Ground-state bootstrap of an anharmonic well in a magnetic field

A spinless particle of unit mass and charge moves in ℝ³, with ħ = 1, in a uniform field B = 2 along z. H = ½(p − A)² + V, with A = ½B(−y, x, 0) and
  V = −0.5(x² + y² + z²) + (x² + y² + z²)².
Bound the ground energy E₀ on both sides.

Bounds, including those on V and trial energies, are rounded outwards (lower ones down, upper ones up). Widths, growth factors and percentages come from the printed numbers, and keep two significant digits.

Expanded,
  H = 0.5p_x² + 0.5p_y² + 0.5p_z² − xp_y + yp_x + x⁴ + 2x²y² + 2x²z² + y⁴ + 2y²z² + z⁴ − 0.5z².
Means are averaged over the symmetries z → −z; (x, y) → (−x, −y); y → −y with complex conjugation; (x, y) → (y, −x). H also conserves xp_y − yp_x. The equations of motion are
  i[H, x] = p_x + y
  i[H, y] = p_y − x
  i[H, z] = p_z
  i[H, p_x] = p_y − 4x³ − 4xy² − 4xz²
  i[H, p_y] = −p_x − 4x²y − 4y³ − 4yz²
  i[H, p_z] = −4x²z − 4y²z − 4z³ + z
and stationarity gives
  O = xp_x: ⟨p_x²⟩ + ⟨xp_y⟩ + ⟨yp_x⟩ − 4⟨x⁴⟩ − 4⟨x²y²⟩ − 4⟨x²z²⟩ = 0
  O = yp_y: ⟨p_y²⟩ − ⟨xp_y⟩ − ⟨yp_x⟩ − 4⟨x²y²⟩ − 4⟨y⁴⟩ − 4⟨y²z²⟩ = 0
  O = zp_z: ⟨p_z²⟩ − 4⟨x²z²⟩ − 4⟨y²z²⟩ − 4⟨z⁴⟩ + ⟨z²⟩ = 0
No operator lowers the ground energy, so ⟨O†[H, O]⟩ ≥ 0:
  O = x − iy: −⟨xp_y⟩ + ⟨yp_x⟩ + ⟨x²⟩ + ⟨y²⟩ + 1 ≥ 0
  O = p_x + ip_y: −⟨p_x²⟩ − ⟨p_y²⟩ + 4⟨x³p_y⟩ − 4⟨x²yp_x⟩ + 4⟨xy²p_y⟩ + 4⟨xz²p_y⟩ − 4⟨y³p_x⟩ − 4⟨yz²p_x⟩ + 8⟨x²⟩ + 8⟨y²⟩ + 4⟨z²⟩ ≥ 0
  O = p_x − ip_y: ⟨p_x²⟩ + ⟨p_y²⟩ − 4⟨x³p_y⟩ + 4⟨x²yp_x⟩ − 4⟨xy²p_y⟩ − 4⟨xz²p_y⟩ + 4⟨y³p_x⟩ + 4⟨yz²p_x⟩ + 8⟨x²⟩ + 8⟨y²⟩ + 4⟨z²⟩ ≥ 0
  O = p_x − ix: −⟨p_x²⟩ + ⟨xp_y⟩ − ⟨yp_x⟩ − 4⟨x⁴⟩ − 4⟨x²y²⟩ − 4⟨x²z²⟩ + 6⟨x²⟩ + 2⟨y²⟩ + 2⟨z²⟩ + 0.5 ≥ 0
  O = p_z − iz: −⟨p_z²⟩ − 4⟨x²z²⟩ − 4⟨y²z²⟩ − 4⟨z⁴⟩ + 2⟨x²⟩ + 2⟨y²⟩ + 7⟨z²⟩ ≥ 0
Products of x and p are Weyl-ordered.

The lowest Landau level and V ≥ −0.063, which a sum of squares proves, give E₀ ≥ 0.937. With mixed moments, H equals 1.87 + Σ v†Gv, where the positive pivots of G's Gaussian elimination show that it is a sum of squares:
  v = (x² + y² + z², 1), G = [1, −0.861; −0.861, 0.762], pivots ≈ 1.0, 0.021
    v†Gv = x⁴ + 2x²y² + 2x²z² + y⁴ + 2y²z² + z⁴ − 1.722x² − 1.722y² − 1.722z² + 0.762
  v = (p_y, ip_x, iy, x), G = [0.5, −0.269, −0.926, −0.5; −0.269, 0.5, 0.5, 0.926; −0.926, 0.5, 1.722, 0.928; −0.5, 0.926, 0.928, 1.722], pivots ≈ 0.50, 0.36, 0.0070, 0.0068
    v†Gv = 0.5p_x² + 0.5p_y² − xp_y + yp_x + 1.722x² + 1.722y² − 1.852
  v = (ip_z, z), G = [0.5, 0.78; 0.78, 1.222], pivots ≈ 0.50, 0.0052
    v†Gv = 0.5p_z² + 1.222z² − 0.78
So E₀ ≥ 1.87.

By themselves, squares O†O with O above weight 2 add nothing, since their leading terms can't cancel. They count in the rows that impose both ⟨O†O⟩ ≥ 0 and ⟨O†[H, O]⟩ ≥ 0. The weights are 1 for x, y and z and 2 for each momentum. The table has the least and greatest ⟨H⟩ that the constraints allow, for all O up to a weight, from exactly checked semidefinite duals. The width between them is relative to E₀ − min V ≈ 2.33.

constraints | free moments | lower | upper | width | seconds
squares only | 9 | 1.89 | none | — | 0.03
both, weight 2 | 9 | 1.89 | 2.77 | 0.38 | 0.07
both, weight 3 | 22 | 2.2650 | 2.327 | 0.027 | 0.2
both, weight 4 | 44 | 2.2683107 | 2.26849 | 7.7×10⁻⁵ | 0.8
both, weight 5 | 83 | 2.26831339 | 2.26831342 | 1.3×10⁻⁸ | 5

A trial state with 24 oscillator states a mode gives E₀ ≤ 2.26831340. With constraints left out at weight 4, each bound's distance from the opposite end of the best interval, [2.26831339, 2.26831340], grows by the factor in brackets:

restriction | lower | upper
momenta appear in no product | 2.245 (×8600) | 2.77 (×2800)
no product of two momenta | 2.26818 (×49) | 2.26893 (×3.5)
no O above weight 2 mixes variables | 2.233 (×13000) | 2.40 (×750)
⟨O†[H, O]⟩ ≥ 0 only to weight 3, stationarity kept | 2.2650 (×1200) | 2.327 (×330)
⟨O†O⟩ only to weight 3 | 2.26782 (×180) | 2.2772 (×50)

With ⟨H⟩ at most the trial state's energy, the constraints bound other means, beside uncertified values.

mean of | certified at weight 4 | an optimum with squares only
L = xp_y − yp_x | [−0.00001, 0.00001] | 0 within 10⁻⁴
x² + y² | [0.47354, 0.47358] | 0.54
(x² + y²)² | [0.41995, 0.41998] | 0.36

The trial states (x + iy)ᵐ exp(−(x² + y²)/4v − z²/1) have energies
  m = 0: 0.25/v + 0.5625 + v + 8v² ≤ 2.303 at v = 0.23
  m = 1: 0.5/v − 0.4375 + 2v + 24v² ≤ 3.422 at v = 0.21
At B = 0, weight 4 and a trial state put the ground energy in [2.020549, 2.020553], so the diamagnetic shift is in [0.24776039, 0.24776440]. Keeping the zero-field state adds B²⟨x² + y²⟩/8 ≈ 0.2596, which is 4.8% above the shift's upper bound. In other fields, at weight 4, with ⟨xp_y − yp_x⟩ in [−0.0001, 0.0001] in each:

B | E₀
1 | [2.08466, 2.08497]
3 | [2.54958, 2.54970]
4 | [2.902360, 2.902447]